Stretching zero-point energy of dibromoalumane

Consider the 3 bonds of dibromoalumane (SMILES [Br][AlH][Br]), leaving out all other motion: 1 and 2 are Al–Br (2.254 Å, a = 1.37 Å⁻¹); 3 is Al–H (1.559 Å, a = 1.36 Å⁻¹). With Δrᵢ a bond's extension and aᵢ its Morse parameter, let xᵢ = aᵢΔrᵢ ∈ ℝ, pᵢ = −i∂/∂xᵢ and yᵢ = 1 − exp(−xᵢ). Wilson's kinetic matrix and B3LYP/def2-TZVPP force constants, rounded and without couplings under 0.4%, give symmetric matrices g and f. In cm⁻¹, H = p·gp + y·fy, with

p·gp = 1.57(p₁² + p₂²) + 32.1p₃² − 1.1p₁p₂ − 1.2(p₁p₃ + p₂p₃),
y·fy = 28700(y₁² + y₂²) + 31500y₃² + 2800y₁y₂ + 840(y₁y₃ + y₂y₃).

Bound its lowest eigenvalue E. All claims are about this model, not about experiment.

Bounds, including any figure marked "at least", are rounded outwards (lower ones down, upper ones up); within lower bounds, ε and d·η/2 are rounded up, and the bonds' energies down, while the full N is shrunk slightly. The percentages below come from the printed numbers.

Uncoupled, each bond would be a Morse oscillator with energy √(gᵢᵢfᵢᵢ) − gᵢᵢ/4, in all 2·211.879 + 997.535 = 1421.293. Since |2gᵢⱼpᵢpⱼ| ≤ ε(gᵢᵢpᵢ² + gⱼⱼpⱼ²) for ε = |gᵢⱼ|/√(gᵢᵢgⱼⱼ), and likewise for f, paying for the cross terms leaves the shares (0.564, 0.564, 0.83) of the gᵢᵢ and (0.937, 0.937, 0.972) of the fᵢᵢ. So E ≥ 2·154.09 + 896.53 = 1204.71, and with one quantum in bond 1 the next level is at least 1511.56.

Completing a square with any vector field F(x) gives p·gp ≥ div F − F·g⁻¹F. Take F = N(y − η) for a matrix N with diagonal d, so that div F = Σdᵢ(1 − yᵢ), and put η = f⁻¹d/2. What remains is a quadratic form, and

E ≥ tr N − d·η/2 whenever f − Nᵀg⁻¹N ⪰ 0.

For N = diag(155.4, 155.4, 963.3) that matrix has the pivots 10900, 8600, 11.4, and E ≥ 1274.1 − 7.71. The choice N = √(gf) makes the matrix vanish. Its trace is half the sum of the harmonic frequencies 346.6, 481.1, 2010.8, which before their rounding is at least 1419.247. It has d = (207.00, 207.00, 1005.25) and η = (0.00322, 0.00322, 0.0159), whose unrounded values give d·η/2 ≤ 8.643. A rounded version that passes the test exactly is N = [206.99, −33.57, −15.67; −33.57, 206.99, −15.67; −3.88, −3.88, 1005.22], which gives 1410.557.

From above, take the product of exp(−bᵢ(1 − mᵢ)xᵢ + bᵢyᵢ), with b = (135.2, 135.2, 31.33) and means ⟨y⟩ = m = (0.0033, 0.0033, 0.0159). Its energy is 706.41 (kinetic) + 706.30 (variances) + 8.71 (m·fm). Ritz's method multiplies it by polynomials in y. Each distance below is to the best opposite bound, 1410.62057 or 1410.62103, relative to the anharmonic correction 8.643.

method | bound | distance | time
N diagonal | ≥ 1266.39 | 1670% | 30 ms
N full (9 entries) | ≥ 1410.604 | 0.20% | 4 ms
degree 0 (1 function) | ≤ 1421.5 | 126% | 20 ms
degree 2 (10 functions) | ≤ 1410.94 | 3.7% | 20 ms
degree 4 (35 functions) | ≤ 1410.632 | 0.13% | 20 ms
degree 6 (84 functions) | ≤ 1410.62137 | 0.0093% | 20 ms
degree 8 (165 functions) | ≤ 1410.62103 | 0.0053% | 30 ms

Temple's inequality, with the variance 0.04540 at degree 8 and the next level's bound 1511.56, gives E ≥ 1410.62057. That beats the full N. So 1410.62057 ≤ E ≤ 1410.62103 for dibromoalumane, and the uncoupled value is too high by at least 10.

Forcing some entries of N to zero, and maximizing its trace again, shows what the 2 kinds of pair with the largest |NᵢⱼNⱼᵢ| are worth; the loss is the fall in the lower bound. Couplings are relative to the geometric mean of the diagonal, and the correlation of the y's is the Ritz state's.

pairs | bonds | in g | in f | correlation | loss
(1,2) | Al–Br, Al–Br | −0.350 | 0.049 | −0.208 | 67
(1,3) (2,3) | Al–Br, Al–H | −0.085 | 0.014 | −0.038 | 56

For other masses, recalculate the full N, and the Ritz value at degree 8 with b and m adapted to the new g. A deuteron on bond 3 makes g₃₃ = 16.64 and 1131.369 ≤ E ≤ 1131.389.

Gaps and ratios use the printed bounds unless stated. Intermediate decimals and uncertified values are each rounded from full precision. The final lower bound is from Temple's inequality. The rounded N that is printed proves less.